Two bosons in a one-dimensional trap with a point barrier

Two identical bosons A of mass 1 move on a continuous line, each in a harmonic trap with ħ = ω = 1, at whose centre sits a fixed point barrier B. Pairs repel by gδ(x − x′), with g(AA) = 3 and g(AB) = 5. E is the lowest level of even parity.

Bounds are rounded outwards (lower ones down, upper ones up). Gaps come from the printed numbers.

In mass-scaled coordinates this is a plane oscillator, where a pair of reduced mass μ makes a δ line of strength γ = g√μ: 3√(1/2) = 2.1213 for AA and 5√1 = 5.0000 for AB. Each ordering fills a wedge of angle φ, with cos²φ = (1/2) × 1/1² = 1/2 (45.00°) for AAB and φ = 90° for ABA. Free levels are 1, 3, 3, 5, 5, 5, 7, 7, …, and hard cores on all three pairs give 1 + 180°/90.00° in ABA, so 1 ≤ E ≤ 3.

In the free state with (0, 0) quanta along and across AA, √π V = 2.1213 + 2 × 5.0000 ≈ 12.121, so first order estimates 1 + 12.121/√π = 7.839, beyond even the hard-core value.

Weinstein weakens each line by letting it act on only n Hermite modes. With G their free resolvent, each negative eigenvalue of 1/γ + G(ε) is a level lifted above ε. Take ε = 2.34 and the mode exp(−x²/2), which leaves 1.84 for the motion across. On one line G = Γ(−0.67)/2Γ(−0.17) = 0.3034. Between lines √π G = Σⱼ C(2j, j) 4⁻ʲ cos²ʲφ/(2j + 1 − ε):
AA and AB: −1/1.34 + (1/4)/0.66 + (3/32)/2.66 + (5/128)/4.66 + (35/2048)/6.66 + …, so the whole series gives G = −0.1805
AB and the other AB: −1/1.34, so G = −0.4210.
On AA and the normalized sum of the AB modes (whose coupling to AA gains √2), 1/γ + G = [[0.4714 + 0.3034, −0.2553], [−0.2553, 0.2000 + 0.3034 − 0.4210]], with eigenvalues −0.0016 and 0.859. Of one free level under 2.34, none can stay, so E ≥ 2.34. At 2.39, [[0.827, −0.208], [−0.208, 0.150]] lifts zero of one, too few.

Rayleigh–Ritz with polynomials in each wedge's polar coordinates gives upper bounds. Gaps are relative to the shift from 1, about 1.77.
n | trial functions | lower | upper | gap | time
1 | 6 | 2.34 | 2.99 | 37% | 80 ms
2 | 15 | 2.733 | 2.767 | 1.9% | 80 ms
4 | 45 | 2.7605 | 2.7653 | 0.27% | 90 ms
8 | 91 | 2.7641 | 2.7653 | 0.068% | 0.14 s
16 | 191 | 2.76496 | 2.76526 | 0.017% | 0.27 s
32 | 305 | 2.765172 | 2.765259 | 0.0049% | 0.98 s
So 2.765172 ≤ E ≤ 2.765259. Eight modes give 2.590 without AA (whose trial ⟨V⟩ is 0.025) and 1.599 without AB (whose trial ⟨V⟩ is 0.230).

The same methods enclose the other low levels of this symmetry.
level | free | bounds (lower at n = 8) | all cores hard
second | 3 | [3.85768, 3.85788] | 1 + 180°/45.00° ≈ 5.000 in AAB
third | 3 | [4.7013, 4.7052] | 3 + 180°/90.00° ≈ 5.000 in ABA
fourth | 5 | [5.75901, 5.75966] | 3 + 180°/45.00° ≈ 7.000 in AAB
fifth | 5 | [6.62125, 6.62208] | 5 + 180°/90.00° ≈ 7.000 in ABA
sixth | 5 | [6.6471, 6.6551] | 1 + 540°/90.00° ≈ 7.000 in ABA

Scaling all couplings:
g(AA), g(AB) | lower at n = 16 | upper
0.3, 0.5 | 1.561261 | 1.561323
1.5, 2.5 | 2.50017 | 2.50056
6, 10 | 2.88685 | 2.88706
30, 50 | 2.97739 | 2.97755